Temple and Schur bounds for Cr₃V₂ as a 5-site fragment of the triangular lattice

Sites 1, 3, 4 are Cr³⁺ (s = 3/2); sites 2, 5 are V⁴⁺ (s = 1/2). H = Σ J Sᵢ·Sⱼ over 6 bonds (model values, cm⁻¹):
J = 20 on 1–2, 2–3, 2–4, 3–5, 4–5
J = 12 on 3–4
Bound E(S), the lowest energy of total spin S, and find the ground state's spin.

Bounds are rounded outwards (lower ones down, upper ones up), and the squared elements w and the terms of Schur's sum are rounded up. Errors and differences come from the printed numbers.

With S(…) summing spins, H is H₀ = 12 S₃·S₄ + 20 S(3,4)·S₅ + 20 S(1,3,4,5)·S₂ plus V = −20 S₂·S₅. If S(3,4), S(3,4,5) and S(1,3,4,5) have spins a, b and c, H₀ has Kambe's levels ε = −4 a(a+1) + 10 b(b+1) − 10 c(c+1) + 10 S(S+1) − 60. Also −20 S₂·S₅ ≥ −20×(1/2)×(1/2) = −5.

By Weyl, a sector's nth level is at least its nth ε − 5; ρ is this bound for n = 2. Its first Kambe state has ⟨H⟩ = η ≥ E, where each bond of V adds J × projection factors × the dot product of the groups it joins. V's squared elements w to other states follow from 6j symbols, and only nonzero ones are listed. Temple gives E ≥ η − Σw/(ρ − η) if η < ρ. The Schur complement gives E ≥ L if L < ρ and Σ w/(ε − 5 − L) ≤ η − L.

S = 3/2, 13 multiplets: (a, b, c) = (1, 1/2, 2) at ε = −83, (0, 1/2, 2) at −75, (2, 3/2, 2) at −69, (1, 3/2, 2) at −53, …
  η = −83 − 20×(−1/12)×(−3/2) = −85.5, and ρ = −80.
  To (1, 3/2, 2) at −53: w = 20²×1/16 = 25
  To (1, 1/2, 1) at −43: w = 20²×5/192 < 10.42
  To (1, 3/2, 1) at −13: w = 20²×1/48 < 8.334
  Temple: E ≥ −85.5 − 43.754/5.5 ≥ −93.456, worse than Weyl's −88.
  Schur: L = −86.76 works, as 25/28.76 + 10.42/38.76 + 8.334/68.76 ≤ 0.8693 + 0.2689 + 0.1213 = 1.2595 ≤ 1.26.

S = 5/2, 12 multiplets: (a, b, c) = (2, 3/2, 3) at ε = −79, (1, 3/2, 3) at −63, (3, 5/2, 3) at −53, (1, 1/2, 2) at −33, …
  η = −79 − 20×(−1/10)×(−2) = −83, and ρ = −68.
  To (2, 5/2, 3) at −29: w = 20²×2/75 < 10.67
  To (2, 3/2, 2) at −19: w = 20²×7/400 = 7
  To (2, 5/2, 2) at 31: w = 20²×1/300 < 1.334
  Temple: E ≥ −83 − 19.004/15 ≥ −84.267, worse than Weyl's −84.
  Schur: L = −83.347 works, as 10.67/49.347 + 7/59.347 + 1.334/109.347 ≤ 0.2163 + 0.118 + 0.0122 = 0.3465 ≤ 0.347.

Diagonalization certifies −86.34464 ≤ E(3/2) ≤ −86.34463. Errors from that upper end, relative to η − E ≈ −85.5 + 86.34463 = 0.84463, with Schur and Ritz keeping the lowest Kambe states exactly:
  Weyl: ≥ −88 (196%)
  Temple: ≥ −93.456 (842%)
  1 to 3 states: ≥ −86.76 (49%), ≤ −85.5 (100%)
  6 to 9 states: ≥ −86.3474 (0.33%), ≤ −86.290 (6.5%)
  12 states: ≥ −86.34464 (<0.01%), ≤ −86.34463 (<0.01%)
Second-order perturbation theory, −85.5 − 25/30 − 10.42/40 − 8.334/70 ≈ −86.713, is too low by 44% of η − E.

For other spins Weyl gives E(1/2) ≥ −78 from (1, 1/2, 1), E(7/2) ≥ −68 from (3, 5/2, 4), E(9/2) ≥ −8 from (3, 7/2, 5), and no less for the rest. So S = 3/2 is lowest, by between −83.347 + 86.34463 = 2.99763 and −83 + 86.34464 = 3.34464 cm⁻¹.